A strict-correlation bound on the ground state of three electrons hopping on 9 sites of a body-centred cubic lattice

A finite lattice model has three spin-polarized electrons, at most one per site. With coordinates in units of 1/√3, the sites are A (2,3,0), B (1,0,1), C (1,2,1), D (3,2,1), E (0,1,2), F (2,1,2), G (0,3,2), H (2,3,2), J (1,2,3). The softened Coulomb pair energy 120/√(r² + 1) is rounded to w = 85, 79, 63, 56, 54 at squared distances r² = 1, 4/3, 8/3, 11/3, 4. An attraction −w to each of D, E and J (−120 on the site itself) gives the rounded site energies v = A −195, B −211, C −243, D −239, E −261, F −249, G −220, H −233, J −268. With n_i counting the particles on site i, the Hamiltonian is Ĥ = T + Σ v_i n_i + W, where W is the total repulsion and T hops with amplitude −t = −8 along the bonds AC, AD, BE, BF, CE, CF, CG, CH, DF, DH, EJ, FJ, GJ, HJ. E₀ is its lowest eigenvalue.

Bounds are rounded outwards (lower ones down, upper ones up). Gaps come from the printed numbers.

The pair energies are
   B  C  D  E  F  G  H  J
A 56 85 85 54 63 63 79 56
B    79 63 85 85 56 56 63
C       79 85 85 85 85 79
D          56 85 56 85 63
E             79 79 63 85
F                63 79 85
G                   79 85
H                      85

Upper bounds. Without hopping, the best configuration (list of occupied sites) is DEJ, with repulsion 56 + 63 + 85 = 204 and site energy −768, so E₀ ≤ −564. A trial vector from diagonalizing 84 states gives E₀ ≤ −577.21, with ⟨n⟩ = A 0.04, B 0.04, C 0.05, D 0.88, E 0.92, F 0.07, G 0.04, H 0.07, J 0.90 (rounding makes them total 3.01). Gaps are relative to the 13.21 that hopping gains.

Lower bounds. For any potential u, Ĥ = (T + Σ (v_i + u_i) n_i) + (W − Σ u_i n_i). The first part describes free fermions, and is at least the sum of its lowest filled levels, which are rounded down here. The second is classical, and is at least its minimum over the 84 configurations.
1. Take u = 0. The filled levels sum to −279.71 − 259.73 − 255.97 = −795.41. The classical minimum is 175, at ABG (tied with ABJ and BDG). So E₀ ≥ −620.41 (gap 327%).
2. Take u = −v, which leaves bare hopping. The filled levels sum to −26.83 − 10.40 − 7.19 = −44.42. The classical minimum is 204 − 768 = −564, at DEJ. So E₀ ≥ −608.42 (gap 236%).
3. Take the mean field of the trial occupations, Σ_{j≠i} w_ij ⟨n_j⟩, rounded and shifted: u = (62, 77, 109, 0, 17, 110, 85, 96, 26). The filled levels sum to −252.65 − 240.94 − 236.25 = −729.84. The classical minimum is 233 − 304 = −71, at CFG. So E₀ ≥ −800.84 (gap 1693%).
4. Maximize over u, which is Kohn–Sham theory with the strictly correlated functional, and round: u = (0, 10.5, 46, 9, 30.5, 36, 22, 25.5, 35.5). The filled levels sum to −246.76 − 235.34 − 227.20 = −709.30. The classical minimum is 175 − 46 = 129, at ABJ (tied with AEJ, BCJ, CFG, DEJ and EFH). So E₀ ≥ −580.30 (gap 23%).

Before u is rounded, mixtures of the free ground states and of the classical minima share one density, A 0.04, B 0.06, C 0.06, D 0.80, E 0.90, F 0.14, G 0.04, H 0.10, J 0.86 (uncertified). The determinant of the filled levels is itself a trial state, with energy at most −576.0. The gap of 3.09 has two sources: the trial vector lies 0.83 above step 4's sum of levels and 2.26 above its classical minimum. Eight of the vector's likeliest configurations are
configuration | repulsion W | Σu | W − Σu above its minimum | probability
DEJ | 56 + 63 + 85 = 204 | 75 | 0 | 0.718
AEJ | 54 + 56 + 85 = 195 | 66 | 0 | 0.035
BDJ | 63 + 63 + 63 = 189 | 55 | 5 | 0.034
EFJ | 79 + 85 + 85 = 249 | 102 | 18 | 0.033
DEG | 56 + 56 + 79 = 191 | 61.5 | 0.5 | 0.033
EHJ | 63 + 85 + 85 = 233 | 91.5 | 12.5 | 0.030
CDJ | 79 + 79 + 63 = 221 | 90.5 | 1.5 | 0.030
DEH | 56 + 85 + 63 = 204 | 65 | 10 | 0.027

Changing the hopping, with u optimized anew and each gap relative to that hopping's gain:
t | E₀ ≥, with u = 0 | E₀ ≥, best u | E₀ ≤ | gap
2 | −604.6 | −565.232 | −564.907 | 36%
5 | −611.2 | −571.11 | −569.47 | 30%
8 | −620.5 | −580.30 | −577.21 | 23%
15 | −646.9 | −608.38 | −602.89 | 14%
50 | −815.7 | −788.51 | −777.90 | 5.0%
200 | −1640.5 | −1616.65 | −1604.48 | 1.2%